A copper complex with 7 nuclei, in a field

An electron spin 1/2 has H = 20 Sᶻ + Σ A S·I (model values, MHz) with 1 × ⁶³Cu (I = 3/2, A = 15), 4 × ¹H (I = 1/2, A = 6) and 2 × ¹⁴N (I = 1, A = 1). Bound the lowest energy E at M = Sᶻ + Σ Iᶻ = −4, 0 and 4.

Bounds are rounded outwards (lower ones down, upper ones up), and the pieces' minima and the coefficients in Hψ/ψ are rounded down. Gains and percentages come from the printed bounds.

A star of bonds has no sign problem, so by Perron–Frobenius each group's total spin K is maximal in the lowest state, K = (3/2, 2, 2). Give each a piece A S·K + βSᶻ − μm, with m = Sᶻ + Kᶻ. These sum to H − μM if Σβ = 20 + 2μ, and then E ≥ μM + the sum of their minima. Their lower Breit–Rabi levels are −A/4 − μm − ½√(A²(K+½)² + 2Aβm + β²), or AK/2 ± β/2 − μm in the stretched states m = ±(K+½). With μ = 0, β = (14, 5, 1) gives E ≥ −23.218 − 10.720 − 1.851 = −35.789 at every M.

Barta's bound is E ≥ min Hψ/ψ for any ψ > 0, with the off-diagonal elements made negative. View a group as 2K qubits with n up, and take ψ = Π zⁿ. To the diagonal energy, flip-flops add −Σ|A|z(2K − n)/2 with the electron up, and −Σ|A|n/(2z) with it down.

M = −4. The basis state Sᶻ = 1/2, Kᶻ = (−3/2, −2, −1) gives E ≤ (20 − 15×3/2 − 6×2 − 1×1)/2 = −7.75. With μ = −2 the minima are:
  A = 15, β = 7.7, at m = −1: −3.75 − 2 − ½√(30² − 231 + 7.7²) ≥ −19.244
  A = 6, β = 7.6, at m = −3/2: −1.5 − 3 − ½√(15² − 136.8 + 7.6²) ≥ −10.541
  A = 1, β = 0.7, at m = −5/2 (stretched): 1 − 0.35 − 5 ≥ −4.350
So E ≥ −19.244 − 10.541 − 4.350 + 8 = −26.135. With z = (0.74, 0.21, 0.029), Hψ/ψ is at least:
  electron up, Σn = 1: −27.478 + 13.05n₁ + 3.63n₂ + 0.514n₃, least at (0, 0, 1): −26.964
  electron down, Σn = 2: 8.25 − 17.636n₁ − 17.286n₂ − 17.742n₃, least at (0, 0, 2): −27.234
So E ≥ −27.234 by Barta. Diagonalizing 9 states certifies [−21.4214, −21.4213], with ⟨Kᶻ⟩ ≈ (−0.42, −1.57, −1.98).

M = 0. The basis state Sᶻ = −1/2, Kᶻ = (3/2, 1, −2) gives E ≤ −(20 + 15×3/2 + 6×1 − 1×2)/2 = −23.25. With μ = −1.5 the minima are:
  A = 15, β = 6.4, at m = 0: −3.75 − ½√(30² + 6.4²) ≥ −19.088
  A = 6, β = 9.1, at m = 1/2: −1.5 + 0.75 − ½√(15² + 54.6 + 9.1²) ≥ −10.269
  A = 1, β = 1.5, at m = −5/2 (stretched): 1 − 0.75 − 3.75 ≥ −3.500
So E ≥ −19.088 − 10.269 − 3.500 = −32.857. With z = (1.37, 1.37, 1), Hψ/ψ is at least:
  electron up, Σn = 5: −57.515 + 17.775n₁ + 7.11n₂ + n₃, least at (0, 1, 4): −46.405
  electron down, Σn = 6: 8.25 − 12.975n₁ − 5.19n₂ − n₃, least at (3, 3, 0): −46.245
So E ≥ −46.405 by Barta. Diagonalizing 32 states certifies [−28.9947, −28.9946], with ⟨Kᶻ⟩ ≈ (1.19, 1.13, −1.95).

M = 4. The basis state Sᶻ = −1/2, Kᶻ = (3/2, 2, 1) gives E ≤ −(20 + 15×3/2 + 6×2 + 1×1)/2 = −27.75. With μ = −0.3 the minima are:
  A = 15, β = 13.4, at m = 1: −3.75 + 0.3 − ½√(30² + 402 + 13.4²) ≥ −22.696
  A = 6, β = 4, at m = 3/2: −1.5 + 0.45 − ½√(15² + 72 + 4²) ≥ −9.896
  A = 1, β = 2, at m = 1/2: −0.25 + 0.15 − ½√(2.5² + 2 + 2²) ≥ −1.850
So E ≥ −22.696 − 9.896 − 1.850 − 1.2 = −35.642. With z = (3.28, 9.69, 63.1), Hψ/ψ is at least:
  electron up, Σn = 9: −324.53 + 32.1n₁ + 32.07n₂ + 32.05n₃, least at (1, 4, 4): −35.95
  electron down, Σn = 10: 8.25 − 9.787n₁ − 3.31n₂ − 0.508n₃, least at (3, 4, 3): −35.875
So E ≥ −35.95 by Barta. Diagonalizing 9 states certifies [−31.6955, −31.6954], with ⟨Kᶻ⟩ ≈ (1.43, 1.97, 1.02).

Each bound's distance from the upper end of E's enclosure, relative to that end's gain below the basis state. The last two bounds optimize a log ψ that is quadratic in the n's:
M | gain | pieces | Barta | quadratic, lower | quadratic, upper
−4 | 13.6713 | 34% | 43% | −21.4214 (<0.01%) | −21.4213 (<0.01%)
0 | 5.7446 | 67% | 303% | −29.60 (11%) | −28.9876 (0.12%)
4 | 3.9454 | 100% | 108% | −31.6956 (<0.01%) | −31.6954 (<0.01%)